Local energies for the quantum dimer model on a graph of twelve sites and 24 bonds

The bonds ⟨ij⟩ are 1–2, 1–3, 1–4, 2–4, 2–5, 3–4, 3–6, 3–7, 4–5, 4–7, 4–8, 5–8, 5–9, 6–7, 6–10, 7–8, 7–10, 7–11, 8–9, 8–11, 8–12, 9–12, 10–11, 11–12. The states are the coverings of all sites by disjoint bonds. Each way of re-pairing two dimers has amplitude −t, and adds v to the energy of the covering that allows it. Enclose the lowest eigenvalue E₀ for
  (a) t = 3; v = 2
  (b) t = 2; v = −1
  (c) t = 3; v = 1

Bounds are rounded outwards (lower ones down, upper ones up). Percentages come from the rounded numbers as printed.

(a) No off-diagonal element is positive, so by Perron–Frobenius some ground state is nonnegative and has every symmetry. Up to the site permutations (1 10 9)(2 6 12)(3 11 5)(4 7 8) and (1 2)(3 5)(6 9)(7 8)(10 12), the amplitudes (with their weights) are ψ₁ on [1–2 3–4 5–8 6–7 9–12 10–11] (6), ψ₂ on [1–2 3–4 5–8 6–10 7–11 9–12] (2), ψ₃ on [1–2 3–4 5–9 6–7 8–12 10–11] (6), ψ₄ on [1–2 3–4 5–9 6–10 7–8 11–12] (6), ψ₅ on [1–2 3–6 4–7 5–9 8–12 10–11] (6), ψ₆ on [1–3 2–4 5–9 6–7 8–12 10–11] (2). The weight w counts the configurations that share an amplitude. H is symmetric for the squared norm Σ wψ², and ⟨H⟩ = Σ wψ(Hψ)/Σ wψ². On the amplitudes, H acts as
  (Hψ)₁ = 8ψ₁ − 3ψ₂ − 6ψ₃ − 3ψ₄
  (Hψ)₂ = −9ψ₁ + 6ψ₂
  (Hψ)₃ = −6ψ₁ + 8ψ₃ − 3ψ₅ − 3ψ₆
  (Hψ)₄ = −3ψ₁ + 3ψ₄ − 3ψ₅
  (Hψ)₅ = −3ψ₃ − 3ψ₄ + 4ψ₅
  (Hψ)₆ = −9ψ₃ + 6ψ₆
The row sums are −4, −3, −4, −3, −2, −3, so E₀ ≥ −4 (Gershgorin).

For any positive ψ, the lowest level is a weighted average of the entry-by-entry ratios Hψ/ψ, as the overlap of ψ with that nonnegative ground state shows. So the least ratio is a lower bound (Barta), while ⟨H⟩ is an upper bound. ψ = (6, 6, 6, 5, 5, 6) gives Hψ = (−21, −18, −21, −18, −13, −18), with ratios −3.5, −3, −3.5, −3.6, −2.6, −3. The least gives E₀ ≥ −18/5 = −3.6, and ⟨H⟩ = (−756 − 216 − 756 − 540 − 390 − 216)/(216 + 72 + 216 + 150 + 150 + 72) = −479/146 ≤ −3.2808.

ψ = (16, 16, 16, 13, 12, 16) gives Hψ = (−55, −48, −52, −45, −39, −48), with ratios of about −3.44, −3, −3.25, −3.46, −3.25, −3. The least gives E₀ ≥ −45/13 ≥ −3.4616, and ⟨H⟩ = (−5280 − 1536 − 4992 − 3510 − 2808 − 1536)/(1536 + 512 + 1536 + 1014 + 864 + 512) = −339/103 ≤ −3.2912.

ψ = (61, 59, 60, 51, 46, 58) gives Hψ = (−202, −195, −198, −168, −149, −192), with ratios of about −3.31, −3.31, −3.3, −3.29, −3.24, −3.31. The least gives E₀ ≥ −202/61 ≥ −3.3115, and ⟨H⟩ = (−73932 − 23010 − 71280 − 51408 − 41124 − 22272)/(22326 + 6962 + 21600 + 15606 + 12696 + 6728) ≤ −3.2941.

Hence −3.3115 ≤ E₀ ≤ −3.2941, a gap of 0.24% of the trial energy's depth below the best unsymmetrized configuration (at 4). Numerically (uncertified) E₀ ≈ −3.2942, so the lower bound has over 99% of the slack.

(b) Now
  (Hψ)₁ = −4ψ₁ − 2ψ₂ − 4ψ₃ − 2ψ₄
  (Hψ)₂ = −6ψ₁ − 3ψ₂
  (Hψ)₃ = −4ψ₁ − 4ψ₃ − 2ψ₅ − 2ψ₆
  (Hψ)₄ = −2ψ₁ − 5ψ₄ − 2ψ₅
  (Hψ)₅ = −2ψ₃ − 2ψ₄ − 2ψ₅
  (Hψ)₆ = −6ψ₃ − 3ψ₆
The row sums are −12, −9, −12, −9, −6, −9, so E₀ ≥ −12.

ψ = (5, 4, 5, 3, 2, 4) gives Hψ = (−54, −42, −52, −29, −20, −42), with ratios of about −10.8, −10.5, −10.4, −9.67, −10, −10.5. The least gives E₀ ≥ −54/5 = −10.8, and ⟨H⟩ = (−1620 − 336 − 1560 − 522 − 240 − 336)/(150 + 32 + 150 + 54 + 24 + 32) = −2307/221 ≤ −10.4389.

ψ = (10, 8, 10, 5, 4, 8) gives Hψ = (−106, −84, −104, −53, −38, −84), with ratios −10.6, −10.5, −10.4, −10.6, −9.5, −10.5. The least gives E₀ ≥ −53/5 = −10.6, and ⟨H⟩ = (−6360 − 1344 − 6240 − 1590 − 912 − 1344)/(600 + 128 + 600 + 150 + 96 + 128) = −8895/851 ≤ −10.4524.

ψ = (61, 49, 59, 30, 21, 48) gives Hψ = (−638, −513, −618, −314, −220, −498), with ratios of about −10.46, −10.47, −10.47, −10.47, −10.48, −10.375. The least gives E₀ ≥ −220/21 ≥ −10.4762, and ⟨H⟩ = (−233508 − 50274 − 218772 − 56520 − 27720 − 47808)/(22326 + 4802 + 20886 + 5400 + 2646 + 4608) ≤ −10.4602.

Hence −10.4762 ≤ E₀ ≤ −10.4602, a gap of 0.25% of the trial energy's depth below the best unsymmetrized configuration (at −4). Numerically E₀ ≈ −10.4603, so the lower bound has over 99% of the slack.

(c) Now
  (Hψ)₁ = 4ψ₁ − 3ψ₂ − 6ψ₃ − 3ψ₄
  (Hψ)₂ = −9ψ₁ + 3ψ₂
  (Hψ)₃ = −6ψ₁ + 4ψ₃ − 3ψ₅ − 3ψ₆
  (Hψ)₄ = −3ψ₁ − 3ψ₅
  (Hψ)₅ = −3ψ₃ − 3ψ₄ + 2ψ₅
  (Hψ)₆ = −9ψ₃ + 3ψ₆
The row sums are −8, −6, −8, −6, −4, −6, so E₀ ≥ −8.

ψ = (4, 4, 4, 3, 3, 4) gives Hψ = (−29, −24, −29, −21, −15, −24), with ratios −7.25, −6, −7.25, −7, −5, −6. The least gives E₀ ≥ −29/4 = −7.25, and ⟨H⟩ = (−696 − 192 − 696 − 378 − 270 − 192)/(96 + 32 + 96 + 54 + 54 + 32) = −606/91 ≤ −6.6593.

ψ = (11, 10, 11, 8, 7, 10) gives Hψ = (−76, −69, −73, −54, −43, −69), with ratios of about −6.91, −6.9, −6.64, −6.75, −6.14, −6.9. The least gives E₀ ≥ −76/11 ≥ −6.9091, and ⟨H⟩ = (−5016 − 1380 − 4818 − 2592 − 1806 − 1380)/(726 + 200 + 726 + 384 + 294 + 200) = −8496/1265 ≤ −6.7162.

ψ = (71, 66, 69, 50, 41, 64) gives Hψ = (−478, −441, −465, −336, −275, −429), with ratios of about −6.73, −6.68, −6.74, −6.72, −6.71, −6.70. The least gives E₀ ≥ −155/23 ≥ −6.7392, and ⟨H⟩ = (−203628 − 58212 − 192510 − 100800 − 67650 − 54912)/(30246 + 8712 + 28566 + 15000 + 10086 + 8192) ≤ −6.7231.

Hence −6.7392 ≤ E₀ ≤ −6.7231, a gap of 0.18% of the trial energy's depth below the best unsymmetrized configuration (at 2). Numerically E₀ ≈ −6.7232, so the lower bound has over 99% of the slack.